Stacking of close-packed layers, with J₁, J₂, J₃ and J₅

An infinite stack of close-packed layers has each layer in position A, B or C, unlike the one below. Let σᵢ = +1 if the step to layer i is A→B, B→C or C→A, and −1 otherwise. The energy is the sum over i of w = −J₁σᵢ₋₁σᵢ − J₂σᵢ₋₂σᵢ − J₃σᵢ₋₃σᵢ − J₅σᵢ₋₅σᵢ. Bound the least energy per layer, E₀, over all sequences, for (J₁, J₂, J₃, J₅) = (−9, −7, −2, 4), (−2, −6, 5, −3) and (−3, 1, 2, −1).

Call a layer h if its two neighbours have the same position, and c otherwise. Then σ changes sign exactly at the h layers, so the letters fix every term. A sequence is a walk v → v′ on 16 states, the last four symbols, and w(x) is the cost of appending x. For any function u, u(v′) − u(v) telescopes, so E₀ ≥ min [w + u(v′) − u(v)] over all steps. Any cycle's mean cost is an upper bound, and the best u reaches the minimum mean cycle.

For (−9, −7, −2, 4), no step is cheaper than appending h to chcc, so E₀ ≥ −9 − 7 − 2 − 4 = −22. Howard's policy iteration chooses one step p from each state, at first the cheapest. It keeps the best cycle, reroutes the states that miss it, and solves u(v) = w − (cycle mean) + u(v′) along p. The next round takes the steps of least w + u(v′). The table gives each round's p, after rerouting, and its u.

v | w(c) | w(h) | p₁ | u₁ | p₂ | u₂
cccc | 14 | −14 | h | 28/5 | h | 24/5
ccch | 4 | −4 | h | 12 | h | 56/5
cchc | 18 | −18 | h | 4/5 | h | 4/5
cchh | 0 | 0 | c | 42/5 | h | 38/5
chcc | 22 | −22 | h | −10 | h | −10
chch | −4 | 4 | h | 56/5 | h | 56/5
chhc | 10 | −10 | h | 4/5 | h | 4/5
chhh | 8 | −8 | h | 0 | h | 0
hccc | 22 | −22 | h | −12/5 | h | −16/5
hcch | −4 | 4 | c | 22/5 | c | 22/5
hchc | 10 | −10 | h | 44/5 | c | 38/5
hchh | 8 | −8 | h | −2/5 | h | −2/5
hhcc | 14 | −14 | h | −2 | h | −2
hhch | 4 | −4 | h | 16/5 | h | 16/5
hhhc | 18 | −18 | h | −36/5 | h | −36/5
hhhh | 0 | 0 | c | 2/5 | c | 2/5

Gaps are relative to the full range of the energy per layer, from the minimum to the maximum mean cycle, 108/5.
Round 1: repeating (hchhh) = 15R gives E₀ ≤ −38/5. The worst step, hchc → chcc, gives E₀ ≥ 10 − 10 − 44/5 = −44/5, a gap of 5.6%.
Round 2: repeating (hchhh) = 15R gives E₀ ≤ −38/5. Take u = u₂. Then no excess Δ = w + u(v′) − u(v) + 38/5 is negative:

v | u | Δ(c) | Δ(h)
cccc | 24/5 | 108/5 | 0
ccch | 56/5 | 6/5 | 0
cchc | 4/5 | 74/5 | 0
cchh | 38/5 | 4/5 | 0
chcc | −10 | 182/5 | 0
chch | 56/5 | 0 | 0
chhc | 4/5 | 74/5 | 0
chhh | 0 | 42/5 | 0
hccc | −16/5 | 188/5 | 0
hcch | 22/5 | 0 | 74/5
hchc | 38/5 | 0 | 6/5
hchh | −2/5 | 84/5 | 0
hhcc | −2 | 102/5 | 0
hhch | 16/5 | 16 | 0
hhhc | −36/5 | 154/5 | 0
hhhh | 2/5 | 0 | 38/5

Δ vanishes along chch → hchc → chcc → hcch → cchc → chch, which repeats (cchch), the polytype 15R with layers ABCACBCABACABCB, so E₀ = (3J₂ + 3J₃ − J₁ − 5J₅)/5 = −38/5. The only other such cycle, (chhhh) = 15R, shares no state with it, so there is no residual entropy. Now vary J₂ alone. As E₀ is concave, certificates at the crossings and limits (not shown) prove the whole table.

a ground state | E₀ | range
(ch) = 4H | J₂ | J₂ ≤ −17/2
(cchch) = 15R | (3J₂ − 17)/5 | −17/2 ≤ J₂ ≤ −7
(chhhh) = 15R | (−45 − J₂)/5 | −7 ≤ J₂ ≤ 5/2
(h) = 2H | −7 − J₂ | J₂ ≥ 5/2

For (−2, −6, 5, −3), no step is cheaper than appending h to chhc, so E₀ ≥ −2 − 6 − 5 − 3 = −16.

v | w(c) | w(h) | p₁ | u₁ | p₂ | u₂
cccc | 6 | −6 | h | 12 | h | 12
ccch | −2 | 2 | c | 8 | c | 8
cchc | 10 | −10 | h | 0 | h | 0
cchh | −6 | 6 | c | 0 | c | 0
chcc | 0 | 0 | c | 32 | h | 16
chch | 4 | −4 | h | 0 | h | 0
chhc | 16 | −16 | h | −4 | h | −4
chhh | −12 | 12 | c | 0 | c | 0
hccc | 0 | 0 | c | 22 | h | 18
hcch | 4 | −4 | h | 6 | h | 6
hchc | 16 | −16 | h | −6 | h | −6
hchh | −12 | 12 | c | −6 | c | −6
hhcc | 6 | −6 | h | 10 | h | 10
hhch | −2 | 2 | c | 2 | c | 2
hhhc | 10 | −10 | h | 2 | h | 2
hhhh | −6 | 6 | c | 6 | c | 6

Gaps are relative to the full range, 16.
Round 1: repeating (hchch) = 10H gives E₀ ≤ −10. The worst step, chcc → hcch, gives E₀ ≥ 6 − 32 = −26, a gap of 100%.
Round 2: repeating (hchch) = 10H gives E₀ ≤ −10. Take u = u₂. Then no excess Δ = w + u(v′) − u(v) + 10 is negative:

v | u | Δ(c) | Δ(h)
cccc | 12 | 16 | 0
ccch | 8 | 0 | 4
cchc | 0 | 36 | 0
cchh | 0 | 0 | 16
chcc | 16 | 12 | 0
chch | 0 | 8 | 0
chhc | −4 | 40 | 0
chhh | 0 | 0 | 28
hccc | 18 | 4 | 0
hcch | 6 | 8 | 0
hchc | −6 | 48 | 0
hchh | −6 | 0 | 28
hhcc | 10 | 24 | 0
hhch | 2 | 0 | 4
hhhc | 2 | 28 | 0
hhhh | 6 | 0 | 16

Δ vanishes along hchh → chhc → hhch → hchc → chch → hchh, which repeats (chchh), the polytype 10H with layers ABCBABACAB, so E₀ = (J₁ + 3J₂ − 3J₃ + 5J₅)/5 = −10. No other cycle ties. A cheapest fault, …(chchh) chh (chchh)…, pays 4 on hhch → hchh. Now vary J₃ alone.

a ground state | E₀ | range
(cch) = 6H | (3J₃ − 1)/3 | J₃ ≤ −17/3
(ch) = 4H | −6 | −17/3 ≤ J₃ ≤ −5/3
(chchh) = 10H | (−35 − 3J₃)/5 | −5/3 ≤ J₃ ≤ 25/3
(chh) = 9R | (−11 − 3J₃)/3 | J₃ ≥ 25/3

For (−3, 1, 2, −1), no step is cheaper than appending h to chch, so E₀ ≥ −3 − 1 − 2 − 1 = −7.

v | w(c) | w(h) | p₁ | u₁ | p₂ | u₂
cccc | 1 | −1 | h | 2 | h | 2
ccch | 5 | −5 | h | 0 | h | 0
cchc | 3 | −3 | h | 0 | h | 0
cchh | 3 | −3 | h | 2 | h | 2
chcc | −1 | 1 | c | 6 | h | 2
chch | 7 | −7 | h | 0 | h | 0
chhc | 5 | −5 | h | 0 | h | 0
chhh | 1 | −1 | h | 2 | h | 2
hccc | −1 | 1 | c | 4 | c | 4
hcch | 7 | −7 | h | −2 | h | −2
hchc | 5 | −5 | h | −2 | h | −2
hchh | 1 | −1 | h | 4 | h | 4
hhcc | 1 | −1 | h | 0 | h | 0
hhch | 5 | −5 | h | 2 | h | 2
hhhc | 3 | −3 | h | 2 | h | 2
hhhh | 3 | −3 | h | 0 | h | 0

Gaps are relative to the full range, 20/3.
Round 1: repeating (h) = 2H gives E₀ ≤ −3. The worst step, chcc → hcch, gives E₀ ≥ 1 − 2 − 6 = −7, a gap of 60%.
Round 2: repeating (h) = 2H gives E₀ ≤ −3. Take u = u₂. Then no excess Δ = w + u(v′) − u(v) + 3 is negative:

v | u | Δ(c) | Δ(h)
cccc | 2 | 4 | 0
ccch | 0 | 8 | 0
cchc | 0 | 8 | 0
cchh | 2 | 4 | 0
chcc | 2 | 4 | 0
chch | 0 | 8 | 0
chhc | 0 | 8 | 0
chhh | 2 | 4 | 0
hccc | 4 | 0 | 0
hcch | −2 | 12 | 0
hchc | −2 | 12 | 0
hchh | 4 | 0 | 0
hhcc | 0 | 8 | 0
hhch | 2 | 4 | 0
hhhc | 2 | 4 | 0
hhhh | 0 | 8 | 0

Δ vanishes along hhhh → hhhh, which repeats (h), the polytype 2H with layers AB, so E₀ = J₁ − J₂ + J₃ + J₅ = −3. The only other such cycle, (chh) = 9R, shares no state with it, so there is no residual entropy. Now vary J₂ alone.

a ground state | E₀ | range
(ch) = 4H | J₂ | J₂ ≤ −7
(chchh) = 10H | (3J₂ − 14)/5 | −7 ≤ J₂ ≤ −2
(chh) = 9R | (J₂ − 10)/3 | −2 ≤ J₂ ≤ 1
(h) = 2H | −2 − J₂ | J₂ ≥ 1